A parabolic quantum dot with Rashba coupling in a magnetic field

An electron in the continuum plane has H = ½π² + 2r² + 0.25(σ_xπ_y − σ_yπ_x) − 0.25σ_z, with π = p + 1.5(−y, x) for a field B = 3, Pauli matrices σ and ħ = m = e = 1. Enclose E, the lowest level with J = L_z + σ_z/2 = −5/2.

Bounds, including intermediate ones, are rounded outwards (lower ones down, upper ones up). Relative gaps and percentages come from the printed numbers.

The Fock–Darwin frequencies are Ω = √(4 + 2.25) = 2.5 and Ω ± B/2 = 4 and 1. With n₊ and n₋ circular quanta, L_z = n₊ − n₋ and the energy is 2.5 + 4n₊ + n₋ − 0.25σ_z. The coupling raises n₊ while turning ↑ to ↓, with the squared element (0.25·4)²(n₊ + 1)/2.5 = 0.4(n₊ + 1), and raises n₋ while turning ↓ to ↑, with 0.025(n₋ + 1). The sector is a chain with energies aᵢ and bonds bᵢ from i to i + 1:
i | n₊, n₋, spin | aᵢ | bᵢ²
0 | 0, 2, ↓ | 4.75 | 0.075
1 | 0, 3, ↑ | 5.25 | 0.4
2 | 1, 3, ↓ | 9.75 | 0.1
3 | 1, 4, ↑ | 10.25 | 0.8
4 | 2, 4, ↓ | 14.75 | 0.125
5 | 2, 5, ↑ | 15.25 | 1.2
6 | 3, 5, ↓ | 19.75 | 0.15

Read as a gauge field, the coupling costs 0.0625, and the diamagnetic inequality gives H ≥ 2 − 0.0625 − 0.25 = 1.6875. Completing a square on each mode instead leaves 2.5 − 0.25 − 0.1 for ↑ and 2.5 + 0.25 − 0.025 for ↓, so H ≥ 2.15.

Cutting the chain gives upper bounds. For lower bounds, Cauchy–Schwarz trades each bond b of the tail for shifts −w and −b²/w of its two sites. If the tail then stays above ε, there are at most as many levels below ε as negative pivots dᵢ = aᵢ − ε − bᵢ²/dᵢ₊₁.

Keep 3 sites, with w alternating between 0.019 and 0.08 from b₂ on. Site 3 becomes 10.25 − 0.08 − 0.1/0.019 ≥ 4.906842, and site 4 becomes 14.75 − 0.019 − 0.8/0.08 ≥ 4.731000. Every two sites these rise by 3.7 and 0. At ε = 4.615244:
  d₂ = 5.134756 − 0.019 ≈ 5.115756
  d₁ = 0.634756 − 0.4/5.115756 ≈ 0.5565662
  d₀ = 0.134756 − 0.075/0.5565662 ≈ 0.0000011
With no negative pivots, E ≥ 4.615244. The plain cut at ε = 4.615302 has
  d₂ = 5.134698
  d₁ = 0.634698 − 0.4/5.134698 ≈ 0.5567966
  d₀ = 0.134698 − 0.075/0.5567966 ≈ −0.0000011
With one negative pivot, E ≤ 4.615302.

Keep 5 sites, with w alternating between 0.012 and 0.08 from b₄ on. Site 5 becomes 15.25 − 0.08 − 0.125/0.012 ≥ 4.75333333333, and site 6 becomes 19.75 − 0.012 − 1.2/0.08 ≥ 4.73800000000. Every two sites these rise by 2.9 and 0. At ε = 4.61524788461:
  d₄ = 10.13475211539 − 0.012 ≈ 10.1227521
  d₃ = 5.63475211539 − 0.8/10.1227521 ≈ 5.555722224
  d₂ = 5.13475211539 − 0.1/5.555722224 ≈ 5.11675265538
  d₁ = 0.63475211539 − 0.4/5.11675265538 ≈ 0.5565775333962
  d₀ = 0.13475211539 − 0.075/0.5565775333962 ≈ 0.0000000000066
With no negative pivots, E ≥ 4.61524788461. The plain cut at ε = 4.61524788552 has
  d₄ = 10.13475211448
  d₃ = 5.63475211448 − 0.8/10.1347521 ≈ 5.555815798
  d₂ = 5.13475211448 − 0.1/5.555815798 ≈ 5.11675295763
  d₁ = 0.63475211448 − 0.4/5.11675295763 ≈ 0.556577537104
  d₀ = 0.13475211448 − 0.075/0.556577537104 ≈ −0.0000000000057
With one negative pivot, E ≤ 4.61524788552.

In exact arithmetic, with gaps relative to the oscillator energy 2.5:
sites | first w | lower | upper | relative gap | seconds
1 | 0.14 | 4.60 | 4.76 | 0.064 | 0.03
2 | 0.08 | 4.614 | 4.630 | 0.0064 | 0.04
3 | 0.019 | 4.615244 | 4.615302 | 2.3e-5 | 0.04
4 | 0.08 | 4.61524787 | 4.61524864 | 3.1e-7 | 0.04
5 | 0.012 | 4.61524788461 | 4.61524788552 | 3.6e-10 | 0.04

The eigenstate's weights on sites 0 to 4 are about 0.80268, 0.19434, 0.00297, 9.6e-6 and 7.5e-8 (uncertified). They give ⟨σ_z⟩ ≈ −0.611. Second-order perturbation theory from site 0 gives 4.75 − 0.075/0.5 ≈ 4.6000, which is below the best lower bound by 0.61% of 2.5.

The lowest level at six values of J:
J | without the coupling | lower | upper
3/2 | 6.25 | 6.07856 | 6.07857
1/2 | 2.25 | 2.16270 | 2.16271
−1/2 | 2.75 | 2.69720 | 2.69721
−3/2 | 3.75 | 3.65344 | 3.65345
−5/2 | 4.75 | 4.61524 | 4.61525
−7/2 | 5.75 | 5.58090 | 5.58091
Of these, J = 1/2 is the lowest. Any other J has n₊ ≥ 2 or n₋ ≥ 4, so its quanta carry at least 4. Completing squares with a share 0.15 of that energy absorbs the coupling, and leaves at least 2.5 + 0.85·4 + min(−0.25 − 0.1/0.15, 0.25 − 0.025/0.15) ≥ 4.983, so J = 1/2 is the ground state.